A local average in the hard-core lattice gas on the stacked square–octagon lattice

The infinite stacked square–octagon lattice has sites A, B, C and D in each cell (x,y,z). The bonds are A–A(0,0,1), A–B, A–C, A–D(0,−1,0), B–B(0,0,1), B–C(−1,0,0), B–D, C–C(0,0,1), C–D, D–D(0,0,1) and their translates, where a bare letter means cell 0. Each site holds n = 0 or 1 particles. The Boltzmann weight has a factor (1 − nᵢnⱼ) for each bond and (1/4)^nᵢ for each site. Bound ⟨nᵢ⟩ on site A, averaged over the lattice's symmetries, in any periodic Gibbs state.

Bounds are rounded outwards (lower ones down, upper ones up), and the gaps between them come from the printed numbers.

Averaging over lattice symmetries keeps a state Gibbs. In a Gibbs state any finite set of free sites has Boltzmann probabilities given its boundary (the Dobrushin–Lanford–Ruelle equations), but the boundary's distribution is unknown. So any quantity's average lies between its least and greatest conditional mean, and terms that average to zero by symmetry may be added to it first. The tables give these conditional means, with one boundary state for each distinct row of means, and in each ⟨X⟩ is the wanted average. Boundary states that break an exclusion, or leave the free sites no allowed state, cannot occur and are left out.

Let site 0 = A be free, with the boundary 1 = A(0,0,1), 2 = A(0,0,−1), 3 = B, 4 = C, 5 = D(0,−1,0). Take X = n₀ and Y = (n₁ + n₂ + n₃ + n₄ + n₅)/5. By symmetry ⟨X⟩ = ⟨Y⟩.
boundary | odds 0:1 | X | Y | X − (1/2)(X − Y) | X − (1/6)(X − Y)
00000 | 4:1 | 1/5 | 0 | 1/10 | 1/6
00001 | 1:0 | 0 | 1/5 | 1/10 | 0.033
00011 | 1:0 | 0 | 2/5 | 0.200 | 0.067
00111 | 1:0 | 0 | 3/5 | 0.300 | 0.100
01111 | 1:0 | 0 | 4/5 | 0.400 | 0.133
11111 | 1:0 | 0 | 1 | 0.500 | 1/6
X − (1/2)(X − Y) is least at 00000 and 00001, so ⟨X⟩ ≥ 1/10. X − (1/6)(X − Y) is greatest at 00000 and 11111, so ⟨X⟩ ≤ 1/6.

Let sites 0 = A and 1 = A(0,0,1) be free, with the boundary 2 = A(0,0,−1), 3 = B, 4 = C, 5 = D(0,−1,0), 6 = A(0,0,2), 7 = B(0,0,1), 8 = C(0,0,1), 9 = D(0,−1,1). Take X = (n₀ + n₁)/2, Y = (n₂ + n₃ + n₄ + n₅ + n₆ + n₇ + n₈ + n₉)/8, V = (n₀n₇ + n₀n₈ + n₁n₃ + n₁n₄)/4 and W = (n₂n₃ + n₂n₄ + n₆n₇ + n₆n₈)/4. By symmetry ⟨X⟩ = ⟨Y⟩ and ⟨V⟩ = ⟨W⟩.
boundary | odds 00:01:10 | X | Y | V | W | X − (2/5)(X − Y) + (1/5)(V − W) | X − (1/7)(X − Y) + (1/26)(V − W)
00000000 | 4:1:1 | 1/6 | 0 | 0 | 0 | 1/10 | 0.143
00000001 | 4:0:1 | 1/10 | 1/8 | 0 | 0 | 0.110 | 0.104
00000010 | 4:0:1 | 1/10 | 1/8 | 1/20 | 0 | 0.120 | 0.105
00000011 | 4:0:1 | 1/10 | 1/4 | 1/20 | 0 | 0.170 | 0.123
00000110 | 4:0:1 | 1/10 | 1/4 | 1/10 | 0 | 0.180 | 0.125
00000111 | 4:0:1 | 1/10 | 3/8 | 1/10 | 0 | 0.230 | 521/3640
00001001 | 4:0:1 | 1/10 | 1/4 | 0 | 0 | 0.160 | 0.121
00001010 | 4:0:1 | 1/10 | 1/4 | 1/20 | 1/4 | 0.120 | 0.114
00001011 | 4:0:1 | 1/10 | 3/8 | 1/20 | 1/4 | 0.170 | 0.132
00001110 | 4:0:1 | 1/10 | 3/8 | 1/10 | 1/2 | 0.130 | 0.124
00001111 | 4:0:1 | 1/10 | 1/2 | 1/10 | 1/2 | 0.180 | 0.142
00010010 | 1:0:0 | 0 | 1/4 | 0 | 0 | 1/10 | 0.036
00010110 | 1:0:0 | 0 | 3/8 | 0 | 0 | 0.150 | 0.054
00011010 | 1:0:0 | 0 | 3/8 | 0 | 1/4 | 1/10 | 0.044
00011110 | 1:0:0 | 0 | 1/2 | 0 | 1/2 | 1/10 | 0.052
00101101 | 1:0:0 | 0 | 1/2 | 0 | 1/4 | 0.150 | 0.062
01101001 | 1:0:0 | 0 | 1/2 | 0 | 0 | 0.200 | 0.071
10001111 | 1:0:0 | 0 | 5/8 | 0 | 1/2 | 0.150 | 0.070
X − (2/5)(X − Y) + (1/5)(V − W) is least at 00000000, 00010010 and two other rows, so ⟨X⟩ ≥ 1/10. X − (1/7)(X − Y) + (1/26)(V − W) is greatest at 00000111, so ⟨X⟩ ≤ 521/3640.

Using every such identity gives a linear program for the boundary states' probabilities. Each row below adds one set of free sites, which replaces any that it contains. Gaps are relative to |⟨nᵢ⟩|, which is 0.115 at the last row's midpoint.
region added | unknowns | ⟨nᵢ⟩ ≥ | ⟨nᵢ⟩ ≤ | gap | time
each single site | 18 | 0.100 | 0.167 | 58% | 0.02 s
D(0,−1,0), A | 34 | 0.100 | 0.148 | 42% | 0.02 s
A, A(0,0,1) | 72 | 0.100 | 0.126 | 23% | 0.05 s
A, B | 110 | 0.100 | 0.120 | 17% | 0.09 s
A, B, C | 220 | 0.102 | 0.120 | 16% | 0.2 s
D(0,−1,0), A, A(0,0,1) | 400 | 0.108 | 0.120 | 10% | 0.4 s
A, B, C, A(0,0,1) | 804 | 0.1102 | 0.1196 | 8.2% | 2 s
A, A(0,0,1), B(0,0,1), C(0,0,1), A(0,0,2) | 1,044 | 0.1109 | 0.1196 | 7.6% | 2 s

In row 6, the range is [0.000, 0.201] from one region and its own symmetries alone, [0.101, 0.135] with identities between single sites and [0.107, 0.120] with those between pairs. With the weight (1/4)^(nᵢ) changed to w^(nᵢ), row 6 gives [0.064, 0.066] at w = 1/10, [0.087, 0.093] at w = 1/6, [0.132, 0.158] at w = 2/5 and [0.152, 0.197] at w = 3/5.